Lowest level of a decomino with free and repulsive walls

· A B C
D E F ·
G H I J

In the union of these 10 unit squares, a particle has the energy ∫|∇ψ|² + ∮αψ², so that ∂ψ/∂n + αψ = 0 on the boundary. Here α = 1 along the left of A and the bottom of C; and α = 0 (free, or Neumann) on every other wall. Bound the lowest eigenvalue λ, in the continuum. Also bound s = ∫ψ² over the walls with α = 1, for the normalized ground state.

Bounds are rounded outwards (lower ones down, upper ones up). Gaps and the bounds on s come from the printed numbers.

A constant ψ gives λ ≤ (1×2)/10 = 1/5. Along a straight run of squares, the energy per unit probability is at least the lowest level of an interval with the same length and end coefficients.

direction | runs | length | α at the ends | level ≥
along x | ABC | 3 | 0, 1 | 0.1579
along x | DEF | 3 | 0, 0 | 0
along x | GHIJ | 4 | 0, 0 | 0
along y | AEH, BFI | 3 | 0, 0 | 0
along y | C | 1 | 0, 1 | 0.7401
along y | DG | 2 | 0, 0 | 0
along y | J | 1 | 0, 0 | 0

No square's two runs are cheaper than D's, so slicing gives only λ ≥ 0.

From above, try a piecewise bilinear ψ with these corner values:

 ·  7 11 10  9
16 12 13 10  5
16 16 16 17 19
17 17 18 18 19

Summed over A to J, ∫|∇ψ|² = (120 + 34 + 94 + 64 + 76 + 172 + 6 + 16 + 16 + 16)/6 = 307/3 and ∫ψ² = (4218 + 4372 + 2644 + 8128 + 7348 + 7138 + 9804 + 10108 + 10720 + 11998)/36 = 38239/18. The integral of ψ² is 452/3 where α = 1. So λ ≤ 4554/38239 ≤ 0.1191.

Hersch's method gives each shared edge its own number p, and adds p∫ψ² over that edge to the energy on one side and −p∫ψ² on the other, which changes nothing in total. Each square then separates into intervals with these Robin coefficients at their ends (α at walls), and λ is at least the lowest square's level. The table gives each interval's two coefficients and its ground state, with rounded constants and coordinates measured within the square, and adds up the exact levels, each rounded down.

square | x ends: ground state | y ends: ground state | level ≥
A | (1, −0.032): cos(0.836x − 0.87) | (−0.508, 0): cosh(0.779(1−y)) | 0.6991 − 0.6069 = 0.0922
B | (0.032, 0.537): cos(0.700x − 0.046) | (−0.353, 0): cosh(0.631(1−y)) | 0.4900 − 0.3988 = 0.0912
C | (−0.537, 0): cosh(0.805(1−x)) | (1, 0): cos(0.860(1−y)) | −0.6484 + 0.7401 = 0.0917
D | (0, 0.175): cos(0.407x) | (−0.072, 0): cosh(0.272(1−y)) | 0.1652 − 0.0738 = 0.0914
E | (−0.175, −0.014): cosh(0.446(1−x) − 0.031) | (−0.119, 0.508): cos(0.539y + 0.22) | −0.1990 + 0.2901 = 0.0911
F | (0.014, 0): cos(0.118(1−x)) | (−0.2, 0.353): cos(0.280y + 0.62) | 0.0139 + 0.0783 = 0.0922
G | (0, 0.021): cos(0.144x) | (0, 0.072): cos(0.265y) | 0.0208 + 0.0703 = 0.0911
H | (−0.021, −0.002): cosh(0.152(1−x) − 0.013) | (0, 0.119): cos(0.338y) | −0.0232 + 0.1144 = 0.0912
I | (0.002, −0.095): cosh(0.310x + 0.0064) | (0, 0.2): cos(0.433y) | −0.0962 + 0.1873 = 0.0911
J | (0.095, 0): cos(0.303(1−x)) | (0, 0): 1 | 0.0920

Hence λ ≥ 0.0911, set by E, G and I. Subdividing tightens this. Each row below uses the optimal p on its grid for the lower bound, and Rayleigh–Ritz with piecewise biquadratic functions for the upper one. Graded parts grow as 1:3:5:… from both ends.

parts per side | numbers p | functions | lower | upper | gap/upper | time
1 | 12 | 57 | 0.0915 | 0.1041 | 12% | 10 ms
2 equal | 64 | 193 | 0.0964 | 0.1024 | 5.9% | 30 ms
4 graded | 288 | 705 | 0.0996 | 0.1014 | 1.8% | 50 ms
8 graded | 1216 | 2689 | 0.10073 | 0.10117 | 0.43% | 0.2 s
16 graded | 4992 | 10497 | 0.10102 | 0.10114 | 0.12% | 1.0 s

If α = 1 is changed to β, the old ground state shows that the new level is at most 0.10114 + (β − 1)s.

β | lower | upper | hence
0.5 | 0.067372 | 0.067453 | s ≤ 0.0676
0.9 | 0.09566 | 0.09584 | s ≤ 0.0548
1.1 | 0.10572 | 0.10595 | s ≥ 0.0458
1.5 | 0.12104 | 0.12136 | s ≥ 0.0398

The best biquadratic trial state has s = 0.0504, with 62.4% along the left of A and 37.6% along the bottom of C.